Slicing a valley into transverse oscillators

(a) A particle in two dimensions has H = −∇² + V with V = 3x⁴ + x²/2 + 16(y − x)² (ħ²/2m = 1). E₀ is its lowest energy. Bound E₀ from below by solving for y at fixed x, and from above by a trial state.
(b) As in (a), with V = 4x⁴ + x²/2 + 16(y − x)².

Bounds are rounded outwards (lower ones down, upper ones up). Gaps and percentages come from the rounded numbers as printed.

(a) At fixed x the y oscillator has energy at least 4. So E₀ is at least the lowest level of a particle on the line, for which now V = 3x⁴ + x²/2 + 4. Its ground state is even, so work on x > 0. For real W(x), integrating ‖ψ′ + Wψ‖² by parts gives H = A†A + U, with A = d/dx + W and U = V + W′ − W² (W(0) = 0 leaves no boundary term). As A†A ≥ 0, E₀ ≥ inf U, and a number lies under U if the difference can be written with no negative term.

With W = ax, U = 3x⁴ + (1/2 − a²)x² + a + 4, and inf U is largest near a = 1.56. For W = 3x/2,
  W′ = 3/2 and W² = 9x²/4
  U = 3x⁴ − 7x²/4 + 11/2
  U − 26/5 = 3x⁴ − 7x²/4 + 3/10 = 3(x² − 7/24)² + 43/960 ≥ 0
so E₀ ≥ 26/5 = 5.2.

With W = bx² + ax, U = (3 − b²)x⁴ − 2abx³ + (1/2 − a²)x² + 2bx + a + 4, and inf U is largest near a = 1.50 and b = 0.569. For W = x²/2 + 3x/2,
  W′ = x + 3/2 and W² = x⁴/4 + 3x³/2 + 9x²/4
  U = 11x⁴/4 − 3x³/2 − 7x²/4 + x + 11/2
  U − 43/8 = 11x⁴/4 − 3x³/2 − 7x²/4 + x + 1/8 = (x − 3/4)²(11x²/4 + 64x/27 + 2/9) + 55x³/216 + 7x²/192 ≥ 0
so E₀ ≥ 43/8 = 5.375.

Upper bound, in the plane. Under ψ², let x and y − κx be independent Gaussians with variances α and β, and means 0. The Gaussian has ⟨H⟩ = 1/(4α) + 1/(4β) + κ²/(4β) + 9α² + α/2 + 16β + 16α(1 − κ)², and α = 5/24, β = 7/48 and κ = 2/3 give E₀ ≤ 6/5 + 12/7 + 16/21 + 95/192 + 7/3 + 10/27 < 6.875.

So 5.375 ≤ E₀ ≤ 6.875, a gap of 22% of the zero-point energy. Numerically (uncertified) E₀ ≈ 6.8554. On the same scale the lower bounds 5.200 and 5.375 miss it by 24% and 22%, and the upper by 0.29%. The problem on the line has its level near 5.6520, so slicing causes 81% of the best lower bound's miss.

(b) At fixed x the y oscillator has energy at least 4. So E₀ is at least the lowest level of a particle on the line, for which now V = 4x⁴ + x²/2 + 4.

With W = ax, U = 4x⁴ + (1/2 − a²)x² + a + 4, and inf U is largest near a = 1.69. For W = 2x,
  W′ = 2 and W² = 4x²
  U = 4x⁴ − 7x²/2 + 6
  U − 335/64 = 4x⁴ − 7x²/2 + 49/64 = 4(x² − 7/16)² ≥ 0
so E₀ ≥ 335/64 > 5.234.

With W = bx² + ax, U = (4 − b²)x⁴ − 2abx³ + (1/2 − a²)x² + 2bx + a + 4, and inf U is largest near a = 1.62 and b = 0.666. For W = x² + 3x/2,
  W′ = 2x + 3/2 and W² = x⁴ + 3x³ + 9x²/4
  U = 3x⁴ − 3x³ − 7x²/4 + 2x + 11/2
  U − 11/2 = 3x⁴ − 3x³ − 7x²/4 + 2x = 3x²(x − 1)² + 3x(x − 19/24)² + 23x/192 ≥ 0
so E₀ ≥ 11/2 = 5.5.

Upper bound, in the plane. The Gaussian has ⟨H⟩ = 1/(4α) + 1/(4β) + κ²/(4β) + 12α² + α/2 + 16β + 16α(1 − κ)², and α = 9/50, β = 3/20 and κ = 16/25 give E₀ ≤ 25/18 + 5/3 + 256/375 + 1197/2500 + 12/5 + 5832/15625 < 6.991.

So 5.500 ≤ E₀ ≤ 6.991, a gap of 21% of the zero-point energy. Numerically (uncertified) E₀ ≈ 6.9676. On the same scale the lower bounds 5.234 and 5.500 miss it by 25% and 21%, and the upper by 0.34%. The problem on the line has its level near 5.7952, so slicing causes 80% of the best lower bound's miss.